Delsarte–Yudin bounds for 59 particles on the sphere S⁴ with the Riesz repulsion 1/r⁵

N = 59 classical particles lie on the unit sphere in ℝ⁵, and r is the chord between two. The energy E sums 1/r⁵ over all 1711 pairs, and E₀ is its minimum.

Bounds are rounded outwards (lower ones down, upper ones up). Gaps come from the printed bounds, and shares of the gap are rounded so that they add up.

With t = x·y = 1 − r²/2, a pair has f(t) = 1/(2 − 2t)^(5/2). The zonal polynomials of S⁴ are P₁ = t, P₂ = (5t² − 1)/4, P₃ = (7t³ − 3t)/4, P₄ = (21t⁴ − 14t² + 1)/8, P₅ = (33t⁵ − 30t³ + 5t)/8, P₆ = (429t⁶ − 495t⁴ + 135t² − 5)/64, P₇ = (715t⁷ − 1001t⁵ + 385t³ − 35t)/64, … By the addition theorem, each structure factor S_k = 1 + (2/59) Σ_pairs P_k(t) is a sum of squares. For h = Σ c_k P_k,
E = 1740.5 c₀ − 29.5 h(1) + Σ_pairs (f − h) + 29.5 Σ_(k≥1) c_k S_k,
so E₀ ≥ 1740.5 c₀ − 29.5 h(1) if h ≤ f and c₁, c₂, … ≥ 0.

Where should h touch f? The uniform moments are ⟨t^j⟩ = 0, 1/5, 0, 3/35, 0, 1/21, 0, … If S₁ to S_m vanished, a particle's 58 partners would have Σ t^j = 59⟨t^j⟩ − 1 = −1, 54/5, −1, 142/35, −1, 38/21, −1, … up to j = m. Rule m, the Gauss or Radau quadrature for these sums, puts w partners at each root t of a polynomial. As f's derivatives are nonnegative, its Hermite interpolant there is an h ≤ f. Each has c_k ≥ 0, and proves E₀ ≥ 29.5 Σ w f. The last column is the rule's own 1 + Σ w P_(m+1)(t), which no real configuration can make negative. All entries are calculated from the unrounded t and w.
m | polynomial | t (w) | f(t) | lower bound | S_(m+1)
1 | 58t + 1 | −0.017 (58) | 0.1694 | 289 | −13
2 | (t + 1)(285t − 49) | −1 (9.36), 0.172 (48.64) | 0.03125, 0.2833 | 415 | −14
3 | 265t² + 20t − 49 | −0.469 (27.62), 0.394 (30.38) | 0.06754, 0.6182 | 608 | −5.2
4 | (t + 1)(343t² − 58t − 49) | −1 (2.61), −0.303 (31.65), 0.472 (23.73) | 0.03125, 0.09126, 0.8720 | 698 | −4.7
5 | 273t³ + 70t² − 97t − 10 | −0.693 (11.2), −0.099 (28.85), 0.535 (17.95) | 0.04741, 0.1397, 1.201 | 770.3 | −0.99
6 | (t + 1)(609t³ + 77t² − 203t − 11) | −1 (0.62), −0.618 (13.21), −0.054 (27.2), 0.545 (16.96) | 0.03125, 0.05306, 0.1552, 1.269 | 780.6 | 1.8
At m = 7, 189t⁴ + 420t³ + 14t² − 140t − 11 has a root outside (−1, 1). Rule 6 has S₈ = 4.8, S₉ = −1.1, S₁₀ = −0.31, S₁₁ = 0.97, S₁₂ = 1.8.

For an explicit h of degree 6, round the nodes to −1, −0.6, −0.6, −0.05, −0.05, 0.55, 0.55 (doubled where h is tangent). Calculated unrounded and shown to 4 decimals, f's divided differences are
order 0: 0.0313, 0.0546, 0.0546, 0.1565, 0.1565, 1.3013, 1.3013
order 1: 0.0584, 0.0853, 0.1852, 0.3726, 1.9081, 7.2297
order 2: 0.0674, 0.1817, 0.3406, 2.5593, 8.8693
order 3: 0.1204, 0.2888, 1.9293, 10.5168
order 4: 0.1773, 1.4265, 7.4674
order 5: 0.8059, 5.253
order 6: 2.8691
h = 0.0313 + 0.0584(t + 1) + 0.0674(t + 1)(t + 0.6) + 0.1204(t + 1)(t + 0.6)² + 0.1773(t + 1)(t + 0.6)²(t + 0.05) + 0.8059(t + 1)(t + 0.6)²(t + 0.05)² + 2.8691(t + 1)(t + 0.6)²(t + 0.05)²(t − 0.55)
= 0.1759 + 0.4034t + 0.3402t² + 0.6393t³ + 3.5157t⁴ + 5.8268t⁵ + 2.8691t⁶
= 0.6819 + 2.0647 P₁ + 3.1904 P₂ + 3.3922 P₃ + 2.6004 P₄ + 1.4126 P₅ + 0.428 P₆.
Here f − h = (t + 1)(t + 0.6)²(t + 0.05)²(t − 0.55)² f⁽⁷⁾(ξ)/5040 ≥ 0, h(1) = 13.7702 and E₀ ≥ 780.

Rule 6 violates S₉ ≥ 0. Linear programs go further, with h ≤ f proved in interval arithmetic.
degree | k > 6 held at S_k ≈ 0 | nearest shells t (w) with w ≥ 0.01, uncertified | lower bound | next S_k ≤ −0.002 (k ≤ 22) | seconds
9 | 9 | −0.592 (13.07), −0.046 (26.72), 0.546 (16.86) | 781.4 | S₁₀ = −1.4 | 0.07
10 | 9, 10 | −0.408 (8.65), −0.021 (24.22), 0.549 (16.6) | 783.1 | S₁₁ = −0.20 | 0.07
11 | 9, 10, 11 | −0.372 (8.45), −0.016 (23.58), 0.549 (16.56) | 783.3 | – | 0.07

The best of 1000 numerical descents has, numerically, 17 kinds of site, with t from −0.963 to 0.641. Its verified energy gives 783.3 ≤ E₀ ≤ 800.2. Relative to the upper bound, the gap is 64% at degree 1, 48% at 2, 24% at 3, 13% at 4, 3.7% at 5, 2.4% at 6, 2.3% at 9, 2.1% at 10 and 2.1% at 11.

Of the remaining gap of 16.9, Σ (f − h) supplies 54.7% (all shares are uncertified, and from unrounded values). Here the trial's pairs are assigned to the relaxed optimum's nearest shell in t:
r | partners, relaxed | partners, trial | share of gap
0.950 | 16.6 | 16.85 | 48.0%
1.425 | 23.6 | 22.27 | 5.9%
1.656 | 8.45 | 10 | 0.4%
1.835 | 8.94 | 8.68 | 0.4%
1.991 | 0.47 | 0.2 | under 0.1%
The S_k supply 45.3%. Forbidding P_k at degree 11 adds the last column to the relative gap. A 0 means zero within the solvers' tolerance.
k | c_k | relaxed S_k | trial S_k | share of gap | loss
1 | 2.04 | 0 | 6.6×10⁻⁵ | under 0.1% | 85%
2 | 3.14 | 0 | 0.0011 | 0.6% | 57%
3 | 3.30 | 0 | 0.0050 | 2.9% | 40%
4 | 2.53 | 0 | 0.012 | 5.2% | 21%
5 | 1.35 | 0 | 0.052 | 12.2% | 9.0%
6 | 0.409 | 0 | 0.11 | 8.0% | 0.75%
7 | 0 | 2.3 | 2.6 | 0% | 0
8 | 0 | 3.5 | 2.3 | 0% | 0
9 | 0.0906 | 0 | 0.42 | 6.7% | 0.22%
10 | 0.0963 | 0 | 0.42 | 7.0% | 0.23%
11 | 0.0361 | 0 | 0.42 | 2.7% | 0.024%

No slack term can exceed the gap, so a ground state has every r ≥ 0.52 (by interval bounds on the last f − h; the trial's least is 0.847) and S₁ ≤ 16.9/(29.5c₁) ≤ 0.29, or |Σx| ≤ 4.2.